The fifth electron miniband of a GaAs/AlGaAs superlattice with eight layers in 33.2 nm

At zero in-plane momentum, an electron's envelope u(z) has H = −(d/dz) p (d/dz) + V, with p = (38.1/m) meV nm² for a relative mass m. These model layers repeat without end:

layer | material | d (nm) | V (meV) | m
1 | Al0.2Ga0.8As | 2 | 165 | 0.084
2 | GaAs | 7 | 0 | 0.067
3 | Al0.2Ga0.8As | 1.5 | 165 | 0.084
4 | GaAs | 6 | 0 | 0.067
5 | Al0.2Ga0.8As | 1.2 | 165 | 0.084
6 | GaAs | 6 | 0 | 0.067
7 | Al0.2Ga0.8As | 3.5 | 165 | 0.084
8 | GaAs | 6 | 0 | 0.067

Enclose miniband 5 for all Bloch vectors, in meV.

All bounds are rounded outwards (lower ones down, upper ones up). Widths, gaps and percentages come from the printed bounds.

A free (Neumann) cut lets u jump, so it can only lower the levels. A hard (Dirichlet) one forces u = 0, and can only raise them. Neither leaves any dependence on the Bloch vector. Cutting all eight interfaces leaves boxes with levels V + p(jπ/d)², from j = 0 if free and j = 1 if hard. Here p ≈ 453.57, 568.66, 453.57, 568.66, 453.57, 568.66, 453.57, 568.66 and pπ²/d² ≈ 1119.1, 114.54, 1989.6, 155.90, 3108.7, 155.90, 365.43, 155.90. Rounded outwards, the free levels start 0, 0, 0, 0, 114, 155 and the hard ones 115, 156, 156, 156, 459, 531.

Cutting through the middles of layers 1, 3, 5 and 7 leaves four wells.

between layers | lowest free levels ≥ | lowest hard levels ≤
1 and 3 | 25.8, 130.7, 351.5 | 69.5, 280.0, 635.8
3 and 5 | 25.6, 158.7 | 97.4, 392.4
5 and 7 | 32.6, 159.8 | 80.8, 324.4
7 and 1 | 37.7, 160.2 | 73.7, 296.6

Sorted, these put miniband 5 in [130.7, 280.0] and miniband 6 above 158.7, which doesn't separate them.

Each level is certified by a count. A layer's solution with end values u and w gives ⟨H − E⟩ = a(u² + w²) − 2buw, where q = √(|E − V|/p), a = pq cot qd and b = pq/sin qd (hyperbolic if E < V). Adding these forms gives an exact Schur complement, a cyclic matrix in which neighbouring interfaces couple by −b (the last by +b if u is antiperiodic). So the levels below E number Σ ⌊qd/π⌋, over layers with E > V, plus that matrix's negative pivots (Wittrick–Williams).

By Floquet theory the bottom of miniband 5 is the fifth periodic level. At E = 150.2, with p and q unrounded in the later columns:

layer | E − V | q | qd | a | b
1 | −14.8 | 0.1806 | 0.361 | 236.57 | 221.93
2 | 150.2 | 0.5139 | 3.598 | 595.91 | −663.72
3 | −14.8 | 0.1806 | 0.271 | 309.74 | 298.71
4 | 150.2 | 0.5139 | 3.084 | −5035.76 | 5044.23
5 | −14.8 | 0.1806 | 0.217 | 383.88 | 375.03
6 | 150.2 | 0.5139 | 3.084 | −5035.76 | 5044.23
7 | −14.8 | 0.1806 | 0.632 | 146.42 | 121.34
8 | 150.2 | 0.5139 | 3.084 | −5035.76 | 5044.23

From the interface before layer 1, the diagonal is −4799.19, 832.48, 905.65, −4726.02, −4651.88, −4651.88, −4889.34, −4889.34 and the corner entry −5044.23. These rounded entries have pivots −4799, 843, 383, −4959, 479, −4946, 256, 1.0, of the same signs as the exact ones, so the count is 1 + 3 = 4 and the bottom is above 150.2.

The top of miniband 5 is the fifth antiperiodic level. At E = 164:

layer | E − V | q | qd | a | b
1 | −1 | 0.0470 | 0.094 | 227.45 | 226.45
2 | 164 | 0.5370 | 3.759 | 429.94 | −527.36
3 | −1 | 0.0470 | 0.070 | 302.88 | 302.13
4 | 164 | 0.5370 | 3.222 | 3781.88 | −3794.19
5 | −1 | 0.0470 | 0.056 | 378.38 | 377.78
6 | 164 | 0.5370 | 3.222 | 3781.88 | −3794.19
7 | −1 | 0.0470 | 0.164 | 130.76 | 129.01
8 | 164 | 0.5370 | 3.222 | 3781.88 | −3794.19

From the interface before layer 1, the diagonal is 4009.33, 657.39, 732.82, 4084.76, 4160.26, 4160.26, 3912.64, 3912.64 and the corner entry −3794.19. These rounded entries have pivots 4009, 645, 301, 3782, 354, 3757, 80.7, −3.1, of the same signs as the exact ones, so the count is 4 + 1 = 5 and the top is below 164.

Bisecting on the same count gives the levels for each choice of cut:

cut at | bottom ≥ | top ≤ | excess over the last row's width | time
every interface | 114 | 459 | 2420% | –
every barrier | 130.7 | 280.0 | 991% | 0.9 s
middle of layer 1 only | 147.2 | 174.1 | 96% | 0.1 s on average
middle of layer 2 only | 82.9 | 164.0 | 492% | –
middle of layer 3 only | 145.8 | 178.6 | 140% | –
middle of layer 4 only | 82.9 | 172.3 | 553% | –
middle of layer 5 only | 149.3 | 169.1 | 45% | –
middle of layer 6 only | 86.0 | 178.8 | 578% | –
middle of layer 7 only | 150.19 | 164.00 | 0.88% | –
middle of layer 8 only | 81.1 | 177.6 | 605% | –
no cut | 150.24 | 163.93 | – | 0.1 s

The free cut in layer 3 loses about 4.4 at the bottom. Adding γu² just after it and subtracting γu² just before it changes nothing in the uncut crystal, but makes the bound 148.98 at γ = −34, 150.24 at γ = −68 and 144.03 at γ = −140 meV nm. These γ are chosen from the uncut crystal's edge state, as about half, once and twice its p(du/dz)/u ≈ −67.8 there.

With no cut, the bottom is also at most 150.25 and the top at least 163.92, so the width lies in [13.67, 13.69]. Miniband 4 ends in [80.89, 80.90], so the gap below lies in [69.34, 69.36]. Miniband 6 starts in [180.79, 180.80], so the gap above lies in [16.86, 16.88].